Bound states of a network with eleven attractive vertices and four leads

The wires are AB, AC, AD, BC, DE, DJ, EF, EG, FH, FI, GJ, HM, IL, JK, KM, LN of length 1. Half-infinite leads start at A, G, K and M. A continuous ψ has the energy ∫ψ′² + Σαψ(vertex)², with α = −1 at A, B, C, E, H, I, J, K, L, M and N; α = 0 at D, F and G. Count the levels λ = −κ² below the continuum, and bound them.

Bounds on λ and κ are rounded outwards (lower ones down, upper ones up), and for the supersolution κ coth κℓ is rounded down and κ/sinh κℓ up. Percentages and factors come from the printed bounds, and are rounded up.

For given vertex values, named after the vertices, the least energy is approached with ψ linear on the wires and nearly constant on the leads:

2A² + B² + C² + 3D² + 2E² + 3F² + 2G² + H² + I² + 2J² + K² + L² + M² − 2AB − 2AC − 2AD − 2BC − 2DE − 2DJ − 2EF − 2EG − 2FH − 2FI − 2GJ − 2HM − 2IL − 2JK − 2KM − 2LN
= (B − A − C)² + (A − 2C − D)² − 4(C + D/2)² + 3(D − E/3 − J/3)² + 2(G − E/2 − J/2)² + (7/6)(E − 6F/7 − 5J/7)² + (H − F − M)² + (I − F − L)² + (4/7)(J − 5F/4 − 7K/4)² − (3/4)(K + 5F/3 + 4M/3)² + (4/3)(M + F/2)² + (F − L)² − (L + N)² + N².

With three negative squares, there are exactly three negative levels.

Cutting every wire at its midpoint lowers all levels, and forcing ψ = 0 at a vertex's neighbours raises the lowest. Either way, each attractive vertex is left at the centre of a star, whose κ solves one equation.

vertex | cut star | pinned star
A | κ[1 + 3 tanh(κ/2)] = 1, κ ≤ 0.553 | unbound: Σ1/ℓ = 3 ≥ 1
B, C, H, I, L | κ[2 tanh(κ/2)] = 1, κ ≤ 1.044 | unbound: Σ1/ℓ = 2 ≥ 1
E, J | κ[3 tanh(κ/2)] = 1, κ ≤ 0.84 | unbound: Σ1/ℓ = 3 ≥ 1
K, M | κ[1 + 2 tanh(κ/2)] = 1, κ ≤ 0.624 | unbound: Σ1/ℓ = 2 ≥ 1
N | κ[tanh(κ/2)] = 1, κ ≤ 1.544 | unbound: Σ1/ℓ = 1 ≥ 1

So λ₁ ≥ −2.39. No pinned star binds, though the network does.

For given vertex values, the least energy plus κ²∫ψ² is a quadratic form. Its matrix Q has the diagonal α + κ×(leads) + Σκ coth κℓ and the off-diagonals −κ/sinh κℓ. At κ = 1.19, (κ coth κℓ, κ/sinh κℓ) is (1.432, 0.798) for ℓ = 1. Rounded down and applied to (1, 1, 1, 1, 2, 6, 1, 4, 26, 1, 1, 54, 2, 100), Q gives

A: 4.486×1 − 0.798×(1 + 1 + 1) = 2.092
B: 1.864×1 − 0.798×(1 + 1) = 0.268
C: 1.864×1 − 0.798×(1 + 1) = 0.268
D: 4.296×1 − 0.798×(1 + 2 + 1) = 1.104
E: 3.296×2 − 0.798×(1 + 6 + 1) = 0.208
F: 4.296×6 − 0.798×(2 + 4 + 26) = 0.24
G: 4.054×1 − 0.798×(2 + 1) = 1.66
H: 1.864×4 − 0.798×(6 + 2) = 1.072
I: 1.864×26 − 0.798×(6 + 54) = 0.584
J: 3.296×1 − 0.798×(1 + 1 + 1) = 0.902
K: 3.054×1 − 0.798×(1 + 2) = 0.66
L: 1.864×54 − 0.798×(26 + 100) = 0.108
M: 3.054×2 − 0.798×(4 + 1) = 2.118
N: 0.432×100 − 0.798×54 = 0.108

Such a positive vector with no negative row (a supersolution) makes Q positive semidefinite, so λ₁ ≥ −1.4161. In general Q has one negative pivot for each level below −κ². Take the pivots from A to N.

At κ = 1.187 they are 4.48, 1.72, 1.20, 4.10, 3.14, 4.09, 3.83, 1.71, 1.69, 2.94, 2.83, 1.48, 2.44, 0.00066, and at 1.186 the negative one is N's −0.00089, so −1.4090 ≤ λ₁ ≤ −1.4065.
At κ = 0.808 they are 3.43, 1.18, 0.094, 1.08, 1.87, 3.20, 2.74, 1.16, 1.10, 0.851, 1.28, 0.632, 0.394, −1.64, and at 0.807 the negative ones are M's −0.86 and N's −0.11, so −0.6529 ≤ λ₂ ≤ −0.6512.
At κ = 0.611 they are 2.98, 0.946, −0.674, 3.67, 2.12, 2.95, 2.38, 0.935, 0.834, 1.59, 1.30, 0.166, −1.12, 0.0045, and at 0.61 the negative ones are C's −0.68, M's −1.2 and N's −0.028, so −0.3734 ≤ λ₃ ≤ −0.3721.

Against those upper bounds, κ² of the deepest cut stars overstates the binding energies by at most 70%, 68% and a factor of 3.0, and the supersolution, with κ set just above the numerical ground state's, overstates the first by at most 0.69%.

With R the inverse of the zero-energy form's matrix, changing one α by −1/Rᵥᵥ makes that form singular, and a level passes through zero.

vertex | α | Rᵥᵥ | the count becomes
A | −1 | 0 | 3 for every α
B | −1 | 0 | 3 for every α
C | −1 | 0 | 3 for every α
D | 0 | 1 | 4 for α < −1
E | −1 | 2 | 4 for α < −3/2
F | 0 | 1 | 4 for α < −1
G | 0 | 2 | 4 for α < −1/2
H | −1 | 2 | 4 for α < −3/2
I | −1 | 2 | 4 for α < −3/2
J | −1 | 2 | 4 for α < −3/2
K | −1 | 1 | 4 for α < −2
L | −1 | 0 | 3 for every α
M | −1 | 1 | 4 for α < −2
N | −1 | 1 | 4 for α < −2